# Superexchange as a rigorous lower bound: one C–C π bond and one C–H σ bond of the molecule BC(O)C=C with its C5–H12 bond stretched to 2.45 Å

The molecule C₃H₇BO (SMILES BC(O)C=C, with its heavy atoms numbered from the left), with its C5–H12 bond stretched from 1.08 to 2.45 Å. Bond lengths in Å: C4–C5 1.33. We keep 4 electrons in 4 atom-centred combinations of RHF/6-31G orbitals, and freeze the other 34. They are 1 = sp(C5→H12), 2 = s(H12), 3 = p(C4), 4 = p(C5). Only the Coulomb integrals (pp|qq) and the larger exchange integrals (pq|pq) are kept, and the mean field of the others is included in h.

H = Σ h_pq E_pq + ½ Σ (pq|rs) (E_pq E_rs − δ_qr E_ps), where E_pq = a†_p↑ a_q↑ + a†_p↓ a_q↓. It is defined by these rounded integrals, in units of 10 millihartree, with h_pq = h_qp and (pq|rs) = (qp|rs) = (rs|pq). Any others are zero.
h11 = −152, h22 = −111, h33 = −121, h44 = −143, h12 = −8, h34 = −17
(11|11) = 62, (11|22) = 26, (11|33) = 30, (11|44) = 52, (22|22) = 61, (22|33) = 16, (22|44) = 21, (33|33) = 61, (33|44) = 33, (44|44) = 58
(14|14) = 4

Proved bounds are rounded outwards, and the gaps between them come from the printed numbers. Means, estimates and other approximate numbers below are rounded one at a time, so a list of them can miss its exact total in the last digit, and one that shows as zero may just be small. The bounds and gains that are used to compare choices come from unrounded coefficients, so a proof with rounded ones can differ from them. Choices that are combined are tuned again together, so their gains do not simply add.

The aim is to bound the lowest energy E of 4 electrons from below, starting from the limit of weak hopping. Write n_p = E_pp, T_pq = E_pq + E_qp and S_p for the spin in orbital p, with numbers in place of subscripts, as in T12.

## Charges, spins and hops

An exchange integral K = (pq|pq) contributes −2K S_p·S_q − ½ K n_p n_q, and also moves a pair between the occupations (n_p, n_q) = (2, 0) and (0, 2) with the amplitude K. Adding K to the energy of each of those two makes that pair hopping a square. Dropping these squares leaves
H ≥ D − 8 T12 − 17 T34 − 8 S1·S4,
where D depends only on the occupations. It is Σ h_pp n_p, plus (pp|pp) for each doubly occupied orbital, plus ((pp|qq) − ½ K) n_p n_q for each p < q, less K where they hold (2, 0) or (0, 2).

Writing the occupations of orbitals 1 to 4 in a row, D is lowest for 1111, where it is −351. If the hops t T_pq between two singly occupied orbitals lead to occupations that are higher by Δ and Δ′, second-order perturbation theory lowers their singlet by J ≈ 2t²/Δ + 2t²/Δ′. That is Anderson's superexchange, which is an estimate and not a bound.

| hop | t | rise in D | estimated J |
| --- | --- | --- | --- |
| T12 | −8 | 38 (to 2011), 33 (to 0211) | 7.25 |
| T34 | −17 | 25 (to 1120), 28 (to 1102) | 43.76 |

## A trial state

H is small enough to diagonalize numerically, so we use the ground state to choose the total spin and up to six ways to pair the spins. Start from a spin state Φ with the occupations 1111, creating the electrons in the order of their orbitals. A bracket [pq] means that the spins of p and q are ↑↓ − ↓↑. Then mix in the hops, with amplitudes that are tuned between 0 and twice the estimate −t/Δ, and rounded:
Φ = 5[12][34] + [13][24]
X = 0.21 E12 + 0.24 E21 + 0.46 E34 + 0.43 E43
ψ = (1 + X + X²/2) Φ
Summing exactly over its determinants gives, for the main couplings and hops,
⟨S1·S2⟩ ≈ −0.66, ⟨S1·S4⟩ ≈ 0.06, ⟨S3·S4⟩ ≈ −0.53
⟨T12⟩ ≈ 1.20, ⟨T34⟩ ≈ 1.77
The hops contribute −39.6993 to its energy and the rest of H −340.3308, both rounded up, so E ≤ −380.03.

## Completing the square on each hop

When orbitals p and q hold two electrons, T_pq connects only their singlet |s⟩ to |20⟩ and |02⟩, each with the amplitude √2. For any α, α′ > 0 take the vectors x = α|20⟩ + √2 t|s⟩ and y = α′|02⟩ + √2 t|s⟩. The nonnegative operator xx†/α + yy†/α′ is then that part of t T_pq, plus α|20⟩⟨20| + α′|02⟩⟨02| + J|s⟩⟨s|. When they hold one or three electrons, T_pq has the eigenvalues ±1, so t T_pq + |t| ≥ 0. Altogether,
t T_pq ≥ −F(n_p, n_q) − J |s⟩⟨s|, with J = 2t²/α + 2t²/α′,
where F(2, 0) = α, F(0, 2) = α′, F = |t| when n_p + n_q is odd, and F = 0 otherwise. On singly occupied orbitals |s⟩⟨s| = ¼ − S_p·S_q.

A larger α gives a smaller J, but it is taken from the energy of the ionic occupations, which mustn't sink below the rest. So α can be about Δ, less |t| for each other hop that the transfer leaves with an odd number of electrons, plus the spin energy that the transfer destroys. Occupations with two transfers limit the sum of two α, and at a fixed sum, Σ t²/α is least with each α in proportion to |t|. These values were tuned numerically, and each J is rounded up. To allow for rounding, the tuning for a proof keeps 1.5 millihartree to spare on all the occupations but those of Φ.

| hop | Σ of the sizes of the other hops at its ends | α | α′ | J |
| --- | --- | --- | --- | --- |
| T12 | 0 | 28 | 24 | 9.91 |
| T34 | 0 | 48 | 50 | 23.61 |

Now H is at least D − Σ F plus spin terms. These are −J/4 for each hop whose orbitals are both singly occupied, and the Heisenberg model
9.91 S1·S2 − 8 S1·S4 + 23.61 S3·S4

## Bounding the spins

Each S_p·S_q lies between −¾ and ¼, which gives about −27.14. But a spin can't satisfy all its couplings at once, so split the model into clusters and bound each whole. Three spins with the couplings a, b and c have their lowest doublet at −(a + b + c)/4 − ½ √(a² + b² + c² − ab − bc − ca), because adding (a + b + c)/4 leaves an operator whose square is constant on doublets. The formula for three spins also gives the lowest singlet of four spins, with a, b, c = J12 + J34, J13 + J24, J14 + J23 in terms of their couplings. Every level of four spins that isn't a singlet appears among the four states with one spin down.

- 9.91 S1·S2 − 8 S1·S4 + 23.61 S3·S4 has a, b, c = 33.52, 0, −8, so the lowest singlet is near −25.46, the lowest state with one spin down near −15.74 and the state with all spins up near 6.38. It is at least −25.46.

With −J/4 for each hop between lone spins, summed and rounded down, the spin terms in 1111 are at least −25.46 − 8.38 = −33.84.

## Checking the occupations

An empty or doubly occupied orbital has no spin, so it drops out of its clusters, and what is left of each is bounded in the same way, rounding down. What remains is a classical problem: to find the lowest total among the 19 ways to occupy the orbitals. The closest contenders are these.

| occupations | D − D(1111) | Σ F | spin terms, at least | total |
| --- | --- | --- | --- | --- |
| 1111 | 0 | 0 | −33.84 | −33.84 |
| 1120 | 25 | 48 | −9.92 | −32.92 |
| 1102 | 28 | 50 | −9.92 | −31.92 |
| 0202 | 42 | 74 | 0 | −32 |
| 2020 | 44 | 76 | 0 | −32 |

The other 14 have totals of at least −24. Hence E ≥ −351 − 33.84 = −384.84.

The lower bound is at most 4.81 below the upper bound. Evaluating each nonnegative part in ψ shows where that slack lies.

| part | slack |
| --- | --- |
| the squares for T12 | 1.89 |
| the squares for T34 | 0.44 |
| the squares for pair hopping | 0.09 |
| the bounds on the spin terms | 0.01 |
| occupations whose total isn't the lowest | 2.38 |

## Letting α depend on the other orbitals

A transfer can cost much less once other electrons have moved, and a single α has to respect the cheapest case. The least rise in D for each of the main hops between lone spins, first from 1111 and then from any occupations with one electron at each of its ends, is: T12, 33 and 14; T34, 25 and 6.

The other orbitals' occupations commute with T_pq, so its squares may depend on them. When they differ from those in 1111, use other values β and β′ in place of α and α′. The singlet then costs 2t²/β + 2t²/β′, and any excess over J, rounded up, becomes F(1, 1).

With everything optimized again and nothing rounded, the bound would be about −384.28 without any β. From there, using β for one hop would gain (computed, not proved): T12, 2.46; T34, 2.59. Doing it for all of these would gain 2.67. A hop can help with others though not alone, so start from all of them, and leave out each in turn, smallest gain first, if nine tenths of that total remains. Do it for T34.

| hop | α | α′ | J | β, β′ and F(1, 1) |
| --- | --- | --- | --- | --- |
| T12 | 38 | 33 | 7.25 | none |
| T34 | 48 | 51 | 23.38 | 36, 39, 7.5 |

The clusters become
- 7.25 S1·S2 − 8 S1·S4 + 23.38 S3·S4 has a, b, c = 30.63, 0, −8, so the lowest singlet is near −23.32, the lowest state with one spin down near −16.21 and the state with all spins up near 5.66. It is at least −23.32.

With −J/4 for each hop between lone spins, summed and rounded down, the spin terms in 1111 are at least −23.32 − 7.66 = −30.98.

| occupations | D − D(1111) | Σ F | spin terms, at least | total |
| --- | --- | --- | --- | --- |
| 1111 | 0 | 0 | −30.98 | −30.98 |
| 1120 | 25 | 48 | −7.26 | −30.26 |
| 1102 | 28 | 51 | −7.26 | −30.26 |
| 0211 | 33 | 40.5 | −23.39 | −30.89 |
| 2011 | 38 | 45.5 | −23.39 | −30.89 |
| 0202 | 42 | 72 | 0 | −30 |
| 2020 | 44 | 74 | 0 | −30 |

The other 12 have totals of at least −24. Hence E ≥ −351 − 30.98 = −381.98.

The lower bound is at most 1.95 below the upper bound. Evaluating each nonnegative part in ψ shows where that slack lies.

| part | slack |
| --- | --- |
| the squares for T12 | 0.54 |
| the squares for T34 | 0.28 |
| the squares for pair hopping | 0.09 |
| the bounds on the spin terms | 0.01 |
| occupations whose total isn't the lowest | 1.03 |

## Result

So −381.98 ≤ E ≤ −380.03 is proved for this Hamiltonian. The window is 1.95 wide (about 20 millihartree). Diagonalizing in floating point gives E ≈ −380.74, which isn't part of the proof.

# The same method for the out-of-plane π and unpaired electrons of the radical [CH]=CC#N

The radical C₃H₂N (SMILES [CH]=CC#N, with its heavy atoms numbered from the left). Bond lengths in Å: C1–C2 1.30; C3–N 1.15. We keep 5 electrons in 5 atom-centred combinations of ROHF/cc-pVDZ orbitals of the doublet, and freeze the other 22. They are 1 = p(C3), 2 = p(N), 3 = p(C1), 4 = p(C2), 5 = sp(C1). Only the Coulomb integrals (pp|qq) and the larger exchange integrals (pq|pq) are kept, and the mean field of the others is included in h.

H = Σ h_pq E_pq + ½ Σ (pq|rs) (E_pq E_rs − δ_qr E_ps), where E_pq = a†_p↑ a_q↑ + a†_p↓ a_q↓. It is defined by these rounded integrals, in units of 10 millihartree, with h_pq = h_qp and (pq|rs) = (qp|rs) = (rs|pq). Any others are zero.
h11 = −152, h22 = −139, h33 = −159, h44 = −160, h55 = −162, h12 = −21, h13 = 1, h14 = −14, h24 = 4, h34 = −16
(11|11) = 65, (11|22) = 39, (11|33) = 21, (11|44) = 32, (11|55) = 21, (22|22) = 75, (22|33) = 15, (22|44) = 20, (22|55) = 15, (33|33) = 62, (33|44) = 34, (33|55) = 52, (44|44) = 63, (44|55) = 32, (55|55) = 59
(35|35) = 4

The aim is to bound the lowest energy E of 5 electrons from below, starting from the limit of weak hopping.

## Charges, spins and hops

An exchange integral K = (pq|pq) contributes −2K S_p·S_q − ½ K n_p n_q, and also moves a pair between the occupations (n_p, n_q) = (2, 0) and (0, 2) with the amplitude K. Adding K to the energy of each of those two makes that pair hopping a square. Dropping these squares leaves
H ≥ D − 21 T12 + T13 − 14 T14 + 4 T24 − 16 T34 − 8 S3·S5,
where D depends only on the occupations. It is Σ h_pp n_p, plus (pp|pp) for each doubly occupied orbital, plus ((pp|qq) − ½ K) n_p n_q for each p < q, less K where they hold (2, 0) or (0, 2).

Writing the occupations of orbitals 1 to 5 in a row, D is lowest for 11111, where it is −493.

| hop | t | rise in D | estimated J |
| --- | --- | --- | --- |
| T12 | −21 | 37 (to 20111), 25 (to 02111) | 59.12 |
| T13 | 1 | 44 (to 21011), 41 (to 01211) | 0.09 |
| T14 | −14 | 36 (to 21101), 28 (to 01121) | 24.89 |
| T24 | 4 | 47 (to 12101), 51 (to 10121) | 1.31 |
| T34 | −16 | 31 (to 11201), 26 (to 11021) | 36.21 |

## A trial state

H is small enough to diagonalize numerically, so we use the ground state to choose the total spin and up to six ways to pair the spins. Start from a spin state Φ with the occupations 11111, creating the electrons in the order of their orbitals. A bracket [pq] means that the spins of p and q are ↑↓ − ↓↑, and any other lone spin is up. Then mix in the hops, with amplitudes that are tuned between 0 and twice the estimate −t/Δ, and rounded:
Φ = 10[12][34] − 2[12][35] − [13][24]
X = 0.37 E12 + 0.48 E21 − 0.05 E31 + 0.26 E14 + 0.22 E41 − 0.17 E24 + 0.32 E34 + 0.43 E43
ψ = (1 + X + X²/2) Φ
Summing exactly over its determinants gives, for the main couplings and hops,
⟨S1·S2⟩ ≈ −0.53, ⟨S1·S4⟩ ≈ −0.05, ⟨S3·S4⟩ ≈ −0.53, ⟨S3·S5⟩ ≈ 0.10
⟨T12⟩ ≈ 1.64, ⟨T14⟩ ≈ 0.44, ⟨T34⟩ ≈ 1.51
The hops contribute −65.16 to its energy and the rest of H −479.23, both rounded up, so E ≤ −544.39.

## Completing the square on each hop

These values were tuned numerically, and each J is rounded up.

| hop | Σ of the sizes of the other hops at its ends | α | α′ | J |
| --- | --- | --- | --- | --- |
| T12 | 19 | 58 | 49 | 33.21 |
| T13 | 51 | 8.2 | 7.3 | 0.52 |
| T14 | 42 | 28 | 25 | 29.68 |
| T24 | 51 | 29 | 33 | 2.08 |
| T34 | 19 | 44 | 38 | 25.12 |

Now H is at least D − Σ F plus spin terms. These are −J/4 for each hop whose orbitals are both singly occupied, and the Heisenberg model
33.21 S1·S2 + 0.52 S1·S3 + 29.68 S1·S4 + 2.08 S2·S4 + 25.12 S3·S4 − 8 S3·S5

## Bounding the spins

Each S_p·S_q lies between −¾ and ¼, which gives about −69.96. But a spin can't satisfy all its couplings at once, so split the model into clusters and bound each whole.

The α were tuned for the clusters 1234 and 1345, which came from an earlier search like the one below, but with the estimated J. Now search again with the tuned J, among the four connected sets of four spins.

| cluster of spins | its couplings, bounded separately | their mean in ψ | their lowest eigenvalue |
| --- | --- | --- | --- |
| 1234 | −67.96 | −32.37 | −46.79 |
| 1235 | −27.30 | −18.35 | −26.91 |
| 1345 | −43.49 | −15.77 | −29.00 |
| 2345 | −22.40 | −14.17 | −19.35 |

The cluster 1234 gains the most. The table has at most the nine best, and only those are tried below. Clusters that overlap must share the couplings that they have in common, and the best shares are found numerically.
A further cluster would now gain: 1235, 0.13; 1345, 1.15; 2345, 0.49. That is too little, so stop there.

- 33.21 S1·S2 + 0.52 S1·S3 + 29.68 S1·S4 + 2.08 S2·S4 + 25.12 S3·S4 has a, b, c = 58.33, 2.6, 29.68, so the lowest singlet is near −46.79, the lowest state with one spin down near −28.34 and the state with all spins up near 22.65. It is at least −46.79.
- −8 S3·S5 ≥ −2

These add up to −48.79, and the lowest eigenvalue of their sum is about −47.26 (computed). With −J/4 for each hop between lone spins, summed and rounded down, the spin terms in 11111 are at least −48.79 − 22.66 = −71.45.

## Checking the occupations

What remains is a classical problem: to find the lowest total among the 51 ways to occupy the orbitals. The closest contenders are these.

| occupations | D − D(11111) | Σ F | spin terms, at least | total |
| --- | --- | --- | --- | --- |
| 11111 | 0 | 0 | −71.45 | −71.45 |
| 02111 | 25 | 68 | −27.12 | −70.12 |
| 20201 | 62 | 130 | 0 | −68 |
| 20021 | 69 | 137.2 | 0 | −68.2 |

The other 47 have totals of at least −67.3. Hence E ≥ −493 − 71.45 = −564.45.

The lower bound is at most 20.06 below the upper bound.

| part | slack |
| --- | --- |
| the squares for T12 | 2.59 |
| the squares for T14 | 5.75 |
| the squares for T34 | 2.91 |
| the squares for the weaker hops | 3.49 |
| the squares for pair hopping | 0.00 |
| the bounds on the spin terms | 2.04 |
| occupations whose total isn't the lowest | 3.26 |
| rounding of the total and of the rows above | 0.02 |

## Letting α depend on the other orbitals

The least rise in D for each of the main hops between lone spins, first from 11111 and then from any occupations with one electron at each of its ends, is: T12, 25 and 19; T13, 41 and −16; T14, 28 and −4; T24, 47 and 21; T34, 26 and −7.

The other orbitals' occupations commute with T_pq, so its squares may depend on them. When they differ from those in 11111, use other values β and β′ in place of α and α′.

With everything optimized again and nothing rounded, the bound would be about −562.99 without any β. From there, using β for one hop would gain (computed, not proved): T12, 1.38; T13, 0.04; T14, 2.38; T24, 0.06; T34, 1.34. Doing it for all of these would gain 2.83. A hop can help with others though not alone, so start from all of them, and leave out each in turn, smallest gain first, if nine tenths of that total remains. Do it for T12 and T14.

| hop | α | α′ | J | β, β′ and F(1, 1) |
| --- | --- | --- | --- | --- |
| T12 | 58 | 46 | 34.39 | 53, 46, 1.43 |
| T13 | 7.8 | 7 | 0.55 | none |
| T14 | 40 | 40 | 19.6 | 31, 27, 7.57 |
| T24 | 32 | 36 | 1.89 | none |
| T34 | 43 | 38 | 25.39 | none |

The clusters become
- 34.39 S1·S2 + 0.55 S1·S3 + 19.6 S1·S4 + 1.89 S2·S4 + 25.39 S3·S4 has a, b, c = 59.78, 2.44, 19.6, so the lowest singlet is near −45.94, the lowest state with one spin down near −23.58 and the state with all spins up near 20.46. It is at least −45.95.
- −8 S3·S5 ≥ −2

With −J/4 for each hop between lone spins, summed and rounded down, the spin terms in 11111 are at least −47.95 − 20.46 = −68.41.

| occupations | D − D(11111) | Σ F | spin terms, at least | total |
| --- | --- | --- | --- | --- |
| 11111 | 0 | 0 | −68.41 | −68.41 |
| 11012 | 0 | 26 | −42.04 | −68.04 |
| 02111 | 25 | 65 | −27.4 | −67.4 |
| 11021 | 26 | 58.43 | −34.4 | −66.83 |
| 11201 | 31 | 63.43 | −34.4 | −66.83 |
| 20111 | 37 | 77 | −27.4 | −67.4 |
| 02021 | 45 | 111 | 0 | −66 |
| 20201 | 62 | 127 | 0 | −65 |
| 02201 | 62 | 128 | 0 | −66 |
| 20021 | 69 | 134.8 | 0 | −65.8 |

The other 41 have totals of at least −64. Hence E ≥ −493 − 68.41 = −561.41.

The lower bound is at most 17.02 below the upper bound.

| part | slack |
| --- | --- |
| the squares for T12 | 2.98 |
| the squares for T14 | 4.18 |
| the squares for T34 | 3.03 |
| the squares for the weaker hops | 3.62 |
| the squares for pair hopping | 0.00 |
| the bounds on the spin terms | 1.42 |
| occupations whose total isn't the lowest | 1.78 |
| rounding of the total and of the rows above | 0.01 |

## Result

So −561.41 ≤ E ≤ −544.39 is proved for this Hamiltonian. The window is 17.02 wide (about 170 millihartree). Diagonalizing in floating point gives E ≈ −547.50, which isn't part of the proof.

# The same method for 6 electrons in 5 orbitals of isoxazole with its C5–H8 bond stretched to 1.80 Å

Isoxazole (C₃H₃NO, SMILES c1cnoc1, with its heavy atoms numbered from the left), with its C5–H8 bond stretched from 1.07 to 1.80 Å. Bond lengths in Å: C1–C5 1.36. We keep 6 electrons in 5 atom-centred combinations of RHF/6-31G orbitals, and freeze the other 30. They are 1 = sp(C5→H8), 2 = s(H8), 3 = p(O), 4 = p(C1), 5 = p(C5). Only the Coulomb integrals (pp|qq) and the larger exchange integrals (pq|pq) are kept, and the mean field of the others is included in h.

H = Σ h_pq E_pq + ½ Σ (pq|rs) (E_pq E_rs − δ_qr E_ps), where E_pq = a†_p↑ a_q↑ + a†_p↓ a_q↓. It is defined by these rounded integrals, in millihartree, with h_pq = h_qp and (pq|rs) = (qp|rs) = (rs|pq). Any others are zero.
h11 = −2366, h22 = −1675, h33 = −2352, h44 = −1727, h55 = −2243, h12 = −157, h34 = 37, h35 = −158, h45 = −157
(11|11) = 716, (11|22) = 355, (11|33) = 313, (11|44) = 281, (11|55) = 561, (22|22) = 676, (22|33) = 196, (22|44) = 175, (22|55) = 271, (33|33) = 774, (33|44) = 233, (33|55) = 336, (44|44) = 557, (44|55) = 317, (55|55) = 598
(15|15) = 61

The aim is to bound the lowest energy E of 6 electrons from below, starting from the limit of weak hopping.

## Charges, spins and hops

An exchange integral K = (pq|pq) contributes −2K S_p·S_q − ½ K n_p n_q, and also moves a pair between the occupations (n_p, n_q) = (2, 0) and (0, 2) with the amplitude K. Adding K to the energy of each of those two makes that pair hopping a square. Dropping these squares leaves
H ≥ D − 157 T12 + 37 T34 − 158 T35 − 157 T45 − 122 S1·S5,
where D depends only on the occupations. It is Σ h_pp n_p, plus (pp|pp) for each doubly occupied orbital, plus ((pp|qq) − ½ K) n_p n_q for each p < q, less K where they hold (2, 0) or (0, 2).

Writing the occupations of orbitals 1 to 5 in a row, D is lowest for 11211, where it is −7855.5.

| hop | t | rise in D | estimated J |
| --- | --- | --- | --- |
| T12 | −157 | 269.5 (to 20211), 412.5 (to 02211) | 302.4 |
| T34 | 37 | 336 (to 11121) | none |
| T35 | −158 | 309.5 (to 11112) | none |
| T45 | −157 | 204.5 (to 11220), 316.5 (to 11202) | 396.8 |

## A trial state

H is small enough to diagonalize numerically, so we use the ground state to choose the total spin and up to six ways to pair the spins. Start from a spin state Φ with the occupations 11211, creating the electrons in the order of their orbitals. A bracket [pq] means that the spins of p and q are ↑↓ − ↓↑. Then mix in the hops, with amplitudes that are tuned between 0 and twice the estimate −t/Δ, and rounded:
Φ = 5[12][45] + [14][25]
X = 0.43 E12 + 0.29 E21 − 0.22 E43 + 0.38 E53 + 0.52 E45 + 0.3 E54
ψ = (1 + X + X²/2) Φ
Summing exactly over its determinants gives, for the main couplings and hops,
⟨S1·S2⟩ ≈ −0.58, ⟨S1·S5⟩ ≈ 0.04, ⟨S4·S5⟩ ≈ −0.47
⟨T12⟩ ≈ 1.57, ⟨T35⟩ ≈ 0.72, ⟨T45⟩ ≈ 1.58
The hops contribute −631.0 to its energy and the rest of H −7694.8, both rounded up, so E ≤ −8325.8.

## Completing the square on each hop

These values were tuned numerically, and each J is rounded up.

| hop | Σ of the sizes of the other hops at its ends | α | α′ | J |
| --- | --- | --- | --- | --- |
| T12 | 0 | 357 | 455 | 246.5 |
| T34 | 315 | 52 | 263 | 63.1 |
| T35 | 194 | 139 | 1221 | 400.1 |
| T45 | 195 | 326 | 570 | 237.8 |

A hop that has an odd number of electrons in 11211 itself would lose a whole |t| there. But its two values of F need only have a product of at least t², so move most of the cost to the other side:
T34: F(1, 2) = 87 and F(2, 1) = 15.8
T35: F(1, 2) = 407 and F(2, 1) = 61.4

Now H is at least D − Σ F plus spin terms. These are −J/4 for each hop whose orbitals are both singly occupied, and the Heisenberg model
246.5 S1·S2 − 122 S1·S5 + 63.1 S3·S4 + 400.1 S3·S5 + 237.8 S4·S5

## Bounding the spins

In 11211 only orbitals 1, 2, 4 and 5 have spins, so concentrate on the couplings among those, and bound each of the others by itself. Each S_p·S_q lies between −¾ and ¼, which gives about −393.7. But a spin can't satisfy all its couplings at once, so split the model into clusters and bound each whole.

- 246.5 S1·S2 − 122 S1·S5 + 237.8 S4·S5 has a, b, c = 484.3, 0, −122, so the lowest singlet is near −368.3, the lowest state with one spin down near −152.0 and the state with all spins up near 90.6. It is at least −368.3.

With −J/4 for each hop between lone spins, summed and rounded down, the spin terms in 11211 are at least −368.3 − 121.1 = −489.4.

## Checking the occupations

What remains is a classical problem: to find the lowest total among the 45 ways to occupy the orbitals. The closest contenders are these.

| occupations | D − D(11211) | Σ F | spin terms, at least | total |
| --- | --- | --- | --- | --- |
| 11211 | 0 | 77.2 | −489.4 | −566.6 |
| 20220 | 259.5 | 822 | 0 | −562.5 |
| 11112 | 309.5 | 564 | −309.7 | −564.2 |
| 11202 | 316.5 | 622 | −246.6 | −552.1 |
| 21111 | 329.5 | 157 | −701.2 | −528.7 |
| 11121 | 336 | 244 | −655.5 | −563.5 |
| 02202 | 514.5 | 1077 | 0 | −562.5 |
| 02112 | 518.5 | 1019 | −63.2 | −563.7 |
| 11022 | 1167.5 | 1484 | −246.6 | −563.1 |
| 02022 | 1387.5 | 1939 | 0 | −551.5 |

The other 35 have totals of at least −507.1. Hence E ≥ −7855.5 − 566.6 = −8422.1.

The lower bound is at most 96.3 below the upper bound.

| part | slack |
| --- | --- |
| the squares for T12 | 29.2 |
| the squares for T34 | 1.2 |
| the squares for T35 | 4.4 |
| the squares for T45 | 12.4 |
| the squares for pair hopping | 3.3 |
| the bounds on the spin terms | 0.6 |
| occupations whose total isn't the lowest | 45.2 |

## Letting α depend on the other orbitals

The least rise in D for each of the main hops between lone spins, first from 11211 and then from any occupations with one electron at each of its ends, is: T12, 269.5 and 55; T45, 204.5 and −10.

The other orbitals' occupations commute with T_pq, so its squares may depend on them. When they differ from those in 11211, use other values β and β′ in place of α and α′.

With everything optimized again and nothing rounded, the bound would be about −8420.1 without any β. From there, using β for one hop would gain (computed, not proved): T12, 34.3; T45, 28.5. Doing it for all of these would gain 38.5. A hop can help with others though not alone, so start from all of them, and leave out each in turn, smallest gain first, if nine tenths of that total remains. Do it for T12 and T45.

| hop | α | α′ | J | β, β′ and F(1, 1) |
| --- | --- | --- | --- | --- |
| T12 | 434 | 577 | 199.1 | 364, 453, 45.2 |
| T34 | 61 | 269 | 55.1 | none |
| T35 | 154 | 1179 | 366.6 | none |
| T45 | 331 | 536 | 241 | 266, 525, 38.3 |

T34: F(1, 2) = 85 and F(2, 1) = 16.2
T35: F(1, 2) = 379 and F(2, 1) = 65.9

The clusters become
- 199.1 S1·S2 − 122 S1·S5 + 241 S4·S5 has a, b, c = 440.1, 0, −122, so the lowest singlet is near −335.6, the lowest state with one spin down near −148.4 and the state with all spins up near 79.5. It is at least −335.6.

With −J/4 for each hop between lone spins, summed and rounded down, the spin terms in 11211 are at least −335.6 − 110.1 = −445.7.

| occupations | D − D(11211) | Σ F | spin terms, at least | total |
| --- | --- | --- | --- | --- |
| 11211 | 0 | 82.1 | −445.7 | −527.8 |
| 11220 | 204.5 | 530.2 | −199.2 | −524.9 |
| 20211 | 269.5 | 554.4 | −241.1 | −526 |
| 11112 | 309.5 | 581.2 | −254.4 | −526.1 |
| 11202 | 316.5 | 642.2 | −199.2 | −524.9 |
| 21111 | 329.5 | 195.3 | −662.9 | −528.7 |
| 11121 | 336 | 287.2 | −576.2 | −527.4 |
| 02211 | 412.5 | 697.4 | −241.1 | −526 |
| 02112 | 518.5 | 989 | −55.2 | −525.7 |
| 11022 | 1167.5 | 1493.2 | −199.2 | −524.9 |

The other 35 have totals of at least −524.5. Hence E ≥ −7855.5 − 528.7 = −8384.2.

The lower bound is at most 58.4 below the upper bound.

| part | slack |
| --- | --- |
| the squares for T12 | 15.0 |
| the squares for T34 | 1.3 |
| the squares for T35 | 5.8 |
| the squares for T45 | 13.5 |
| the squares for pair hopping | 3.3 |
| the bounds on the spin terms | 0.7 |
| occupations whose total isn't the lowest | 18.8 |

## Result

So −8384.2 ≤ E ≤ −8325.8 is proved for this Hamiltonian. The window is 58.4 millihartree wide. Diagonalizing in floating point gives E ≈ −8351.9, which isn't part of the proof.